Lattice gas on a chain with the infinite-range repulsion 243(1/3)ʳ, altered at short range

Each site of an infinite chain holds at most one classical particle, and every pair at distance r costs V(r) = 243(1/3)ʳ, except that V(1) = 18. Bound the least energy per site, E₀, over all configurations of density θ = 2/7, 3/8, 5/11 or 1/2.

Bounds, including those on the terms of a sum, are rounded outwards (lower ones down, upper ones up) after allowing for numerical error, so even a round value can move by one in the last place. Gaps come from the printed bounds.

Number the particles along the chain. The distance from one to its k-th successor is an integer with mean k/θ. If a potential U is convex, Jensen's inequality says that it costs least when that distance takes only the two nearest integers. Summing over k gives Hubbard's lower bound.

Here V = 18, 27, 9, 3, 1, 1/3, … is not convex, as its second difference is −27 at r = 2. The greatest convex U below V differs from it in U(2) = 13 and U(3) = 8.

Another bound treats distances below R exactly, by a linear program over the frequencies of R-site windows. The positive tail can be dropped, or kept as a convex potential by extending it linearly inwards. For R = 2 the extension is 45 at r = 1, which leaves −27 for the windows. Hubbard's bound on the convex part is then added to theirs.

At θ = 2/7, k = 1 to 2 cost at least (U(3) + U(4))/2 = 5.5 and U(7) ≥ 0.1111 per particle. Each further 2 in k adds 7 to the distances, and all those terms add at least 0.0027. The sum, times θ, gives E₀ ≥ 1.6039. The most even pattern, 1001000 repeated, has E ≤ 1.7469. Domains that repeat 1000 on 4/21 and 11000100010001000 on 17/21 of the chain do better, with E ≤ 1.6756. So Hubbard's bound leaves a gap of 4.3% of that energy. The table gives the lower bounds from windows, with their gaps.

R | tail dropped | tail kept
2 | 0 (100%) | −5.9675 (456%)
6 | 1.6666 (0.54%) | 1.6463 (1.7%)
8 | 1.6666 (0.54%) | 1.6745 (0.066%)
10 | 1.6754 (0.012%) | 1.6753 (0.018%)

So 1.6754 ≤ E₀ ≤ 1.6756.

At θ = 3/8, k = 1 to 3 cost at least (U(2) + 2U(3))/3 ≥ 9.66666, (2U(5) + U(6))/3 ≥ 0.77777 and U(8) ≥ 0.03703 per particle. Each further 3 in k adds 8 to the distances, and all those terms add at least 0.00241. The sum, times θ, gives E₀ ≥ 3.9314. The most even pattern, 10100100 repeated, has E ≤ 5.9315. Domains that repeat 11000110001000 on 7/12 and 11000 on 5/12 of the chain do better, with E ≤ 4.0060. So Hubbard's bound leaves a gap of 1.9%.

R | tail dropped | tail kept
2 | 0 (100%) | −4.1936 (205%)
6 | 3.9583 (1.2%) | 3.9684 (0.94%)
8 | 3.9999 (0.15%) | 4.0055 (0.012%)
10 | 4.0046 (0.035%) | 4.0055 (0.012%)

So 4.0055 ≤ E₀ ≤ 4.0060.

At θ = 5/11, k = 1 to 5 cost at least (4U(2) + U(3))/5 = 12, (3U(4) + 2U(5))/5 = 2.2, (2U(6) + 3U(7))/5 = 0.2, (U(8) + 4U(9))/5 ≥ 0.0172839 and U(11) ≥ 0.0013717 per particle. Each further 5 in k adds 11 to the distances, and all those terms add at least 0.0001457. The sum, times θ, gives E₀ ≥ 6.5540. The most even pattern, 10101010100 repeated, has E ≤ 11.7359. Domains that repeat 110011000 on 9/22 and 1100110011000 on 13/22 of the chain do better, with E ≤ 6.7787. So Hubbard's bound leaves a gap of 3.3%.

R | tail dropped | tail kept
2 | 0 (100%) | −0.5370 (108%)
6 | 6.7272 (0.76%) | 6.7509 (0.41%)
8 | 6.7626 (0.24%) | 6.7779 (0.012%)
10 | 6.7777 (0.015%) | 6.7781 (0.0089%)

So 6.7781 ≤ E₀ ≤ 6.7787.

At θ = 1/2, k = 1 costs at least U(2) = 13 per particle. Each further step in k adds 2 to the distances, and all those terms add at least 3.3749. The sum, times θ, gives E₀ ≥ 8.1874. The most even pattern, 10 repeated, has E ≤ 15.1876. Repeating 1100 does better, with E ≤ 8.5501. So Hubbard's bound leaves a gap of 4.2%.

R | tail dropped | tail kept
2 | 0 (100%) | 1.6874 (80%)
6 | 8.5000 (0.59%) | 8.5486 (0.018%)
8 | 8.5277 (0.26%) | 8.5486 (0.018%)
10 | 8.5493 (0.0094%) | 8.5499 (0.0023%)

So 8.5499 ≤ E₀ ≤ 8.5501.

The linear programs took 0.6 s.